Consistent marginals for the spin-(5/2, ½) Heisenberg zigzag ladder with unequal legs

Each cell n ∈ ℤ has spins aₙ and bₙ of lengths 5/2 and ½ (ħ = 1), and

H = Σₙ [−aₙ·bₙ − bₙ·aₙ₊₁ + aₙ·aₙ₊₁ + 0.5 bₙ·bₙ₊₁].

Bound the ground-state energy per cell, e, by requiring a cluster's density matrix to look translation invariant.

Gaps and percentages come from the printed, rounded numbers, unless stated otherwise.

On the consecutive sites a₁, b₁, a₂, b₂, a₃ (written a₁…a₃), sharing each term equally among its copies gives

K = −(1/2) (a₁·b₁ + a₂·b₂ + b₁·a₂ + b₂·a₃) + (1/2) (a₁·a₂ + a₂·a₃ + b₁·b₂),

whose translates add up to H. The lowest sectors of K begin at −7.594 for total spin 3/2 (16 multiplets), −8.01282 for 5/2 (21) and −7.674 for 7/2 (20). So e ≥ −8.0129 (bounds are verified and rounded outwards). Averaged over translations, the true state has the same reduced density matrix (marginal) on a₁b₁a₂ and a₂b₂a₃, and minimizing ⟨K⟩ under that condition raises the bound to −7.9428. To see what matters, each row below requires one more operator to have the same mean on all its copies in the cluster. Each was picked for its gain and simplicity, from up to 13 tried at that step.

operator | copies' means in the previous optimal density matrix | e ≥ | part of the full gain so far | lost if only this row is dropped (from unrounded values)
aₙ·bₙ | 0.31, −0.06 | −7.9640 | 70% | under 0.1%
bₙ·aₙ₊₁ | 0.21, 0.48 | −7.9447 | 97% | 21%
{bₙ·aₙ, aₙ·aₙ₊₁} (anticommutator) | −1.27, −0.97 | −7.9432 | 99% | 2%

The multipliers of these conditions add terms that cancel between translates. Rounded, they give the certificate

K′ = −0.51 a₁·b₁ − 0.49 a₂·b₂ − 0.6 b₁·a₂ − 0.4 b₂·a₃ + 0.5 a₁·a₂ + 0.5 a₂·a₃ + 0.5 b₁·b₂ − 0.01 {b₁·a₁, a₁·a₂} + 0.01 {b₂·a₂, a₂·a₃}.

The lowest sectors of K′ begin at −7.9453 for total spin 3/2, −7.943 for 5/2 and −7.489 for 7/2. So e ≥ −7.9453. The last row's −7.9432 uses the multipliers before rounding, and the full −7.9428 uses all the conditions, in separate certificates.

Matrix-product states of bond dimension χ give e ≤ −7.189 (χ = 2), −7.370 (χ = 4), −7.467 (χ = 8), −7.516 (χ = 16) and −7.531 (χ = 32). The best product state found has −6.498, so the correlation energy is about 1.033. The table's three lower bounds impose no condition, equal means for the terms of H, and equal marginals. The gap from the third to −7.531 is given relative to the correlation energy.

best cluster tried of each length | states | no condition | terms of H | marginals | gap | time
a₁…b₂ | 144 | −9.355 | −9.125 | −9.125 | 154% | 0.5 s
a₁…a₃ | 864 | −8.0129 | −7.9447 | −7.9428 | 40% | 0.4 s
a₁…b₃ | 1728 | −8.329 | −7.885 | −7.856 | 31% | 0.6 s
a₁…a₄ | 10368 | −7.930 | −7.827 | −7.804 | 26% | 4 s

Hence −7.804 ≤ e ≤ −7.531. The lower bound comes from the marginals on a₁…a₄, by a separate certificate that is not printed. On a₁…a₄, operators outside H close 8% of the gap left at −7.827.

uncertified mean | optimum on 5 spins | on 7 | trial state
aₙ·bₙ | 0.086 | 0.052 | 0.381
bₙ·aₙ₊₁ | 0.086 | 0.052 | −0.141
aₙ·aₙ₊₁ | −7.453 | −7.458 | −7.094
bₙ·bₙ₊₁ | −0.635 | −0.486 | −0.396
{bₙ·aₙ, aₙ·aₙ₊₁} | −1.067 | −0.624 | −4.993

The optimum has entropy 3.00 bits on a₁…a₃ but 3.96 on a₁b₁a₂, a drop that no translation-invariant state can have. On a₁…a₄ the drop is 2.8 bits.

With coefficient g on O = bₙ·bₙ₊₁, equal marginals within a₁…b₃ and freshly optimized trial states with χ ≤ 16 give:

g | e ≥ | e ≤ | product state | gap | ⟨O⟩ at the optimum | in the trial state
0.25 | −7.745 | −7.417 | −6.436 | 33% | −0.427 | −0.386
0.5 | −7.856 | −7.515 | −6.498 | 34% | −0.450 | −0.394
0.75 | −7.970 | −7.615 | −6.559 | 34% | −0.461 | −0.399
1 | −8.086 | −7.715 | −6.620 | 34% | −0.468 | −0.403
1.5 | −8.322 | −7.919 | −6.743 | 34% | −0.476 | −0.412